Ground-state bootstrap of three coupled Kerr oscillators with three-photon driving

Bosonic modes a, b and c have, with no cut-off on the number of quanta,
  H = a†²a² − 0.5(a†³ + a³) + b†²b² − 0.5(b†³ + b³) + c†²c² − 0.5(c†³ + c³) − (a†b + b†a) − (b†c + c†b) − (a†c + c†a).
Bound its lowest eigenvalue E₀ on both sides.

Bounds, including derived ones, are rounded outwards (lower ones down, upper ones up). Widths and growth factors come from the printed numbers.

H conserves a†a + b†b + c†c modulo 3. Means are taken in a ground state, averaged over all phase rotations that fix H, (b, c) → (c, b), (a, b) → (b, a) and complex conjugation, so they are real. The equations of motion are
  [a, H] = 2a†a² − 1.5a†² − b − c
  [b, H] = 2b†b² − 1.5b†² − a − c
  [c, H] = 2c†c² − 1.5c†² − a − b
Stationarity, ⟨[O, H]⟩ = 0, gives
  O = a³: 6⟨a†a⁴⟩ − 4.5⟨a†²a²⟩ + 6⟨a³⟩ − 3⟨a²b⟩ − 3⟨a²c⟩ − 9⟨a†a⟩ − 3 = 0
  O = b³: 6⟨b†b⁴⟩ − 4.5⟨b†²b²⟩ − 3⟨ab²⟩ + 6⟨b³⟩ − 3⟨b²c⟩ − 9⟨b†b⟩ − 3 = 0
  O = c³: 6⟨c†c⁴⟩ − 4.5⟨c†²c²⟩ − 3⟨ac²⟩ − 3⟨bc²⟩ + 6⟨c³⟩ − 9⟨c†c⟩ − 3 = 0
No operator lowers the ground energy, so ⟨O†[H, O]⟩ ≥ 0:
  O = a: −2⟨a†²a²⟩ + 1.5⟨a³⟩ + ⟨b†a⟩ + ⟨c†a⟩ ≥ 0
  O = a†: 2⟨a†²a²⟩ − 1.5⟨a³⟩ + 4⟨a†a⟩ − ⟨b†a⟩ − ⟨c†a⟩ ≥ 0
  O = a†a: 4.5⟨a³⟩ + ⟨b†a⟩ + ⟨c†a⟩ ≥ 0
  O = a†b: 2⟨a†²b†a²b⟩ − 2⟨a†b†²ab²⟩ − 1.5⟨b†a³b⟩ + 1.5⟨a†ab³⟩ + ⟨a†b†a²⟩ + 4⟨a†b†ab⟩ + ⟨a†c†ab⟩ − ⟨b†²ab⟩ − ⟨b†c†ab⟩ − 2⟨b†²b²⟩ + 1.5⟨b³⟩ + ⟨b†a⟩ + ⟨c†b⟩ ≥ 0

By themselves, squares O†O with O above degree 2 add nothing, since their leading terms can't cancel. They count in the rows that impose both ⟨O†O⟩ ≥ 0 and ⟨O†[H, O]⟩ ≥ 0. The table has the least and greatest ⟨H⟩ that the constraints allow, for all O up to a degree, from exactly checked semidefinite duals. The width between them is relative to 0.271, the best upper bound's gain over the best coherent state, whose energy is about −8.500.

constraints | free moments | lower | upper | width | seconds
squares only | 11 | −11.460 | none | — | 0.1
both, degree 2 | 20 | −11.460 | −0.750 | 40 | 0.1
both, degree 3 | 69 | −9.121 | −2.091 | 26 | 1
both, degree 4 | 169 | −8.793 | −7.714 | 4.0 | 28

A trial state with 18 oscillator states a mode gives E₀ ≤ −8.771. With constraints left out at degree 3, each bound's distance from the opposite end of the best interval, [−8.793, −8.771], grows by the factor in brackets:

restriction | lower | upper
O above degree 2 only annihilates | −10.371 (×4.6) | −0.954 (×1.2)
O above degree 2 has at most one creation operator | −10.275 (×4.3) | −1.085 (×1.2)
no O above degree 2 mixes modes | −9.774 (×2.9) | −0.894 (×1.2)
⟨O†[H, O]⟩ ≥ 0 only to degree 2, stationarity kept | −9.157 (×1.1) | −1.148 (×1.1)
⟨O†O⟩ only to degree 2 | −11.460 (×7.7) | −0.996 (×1.2)

With ⟨H⟩ at most the trial state's energy, the constraints bound other means, beside uncertified values.

mean of | certified at degree 3 | an optimum with squares only
a†a | [1.88, 2.18] | 2.41
a†²a² | [3.40, 4.35] | 4.71
a†b + b†a | [3.67, 4.30] | 4.68
a†b†ab | [3.52, 4.52] | 5.56

The best coherent state, rounded to a = 1.4, b = 1.4 and c = 1.4, gives E₀ ≤ −8.467. The ratio ⟨a†²a²⟩/⟨a†a⟩² is in [0.71, 1.24], which doesn't decide between bunching and antibunching.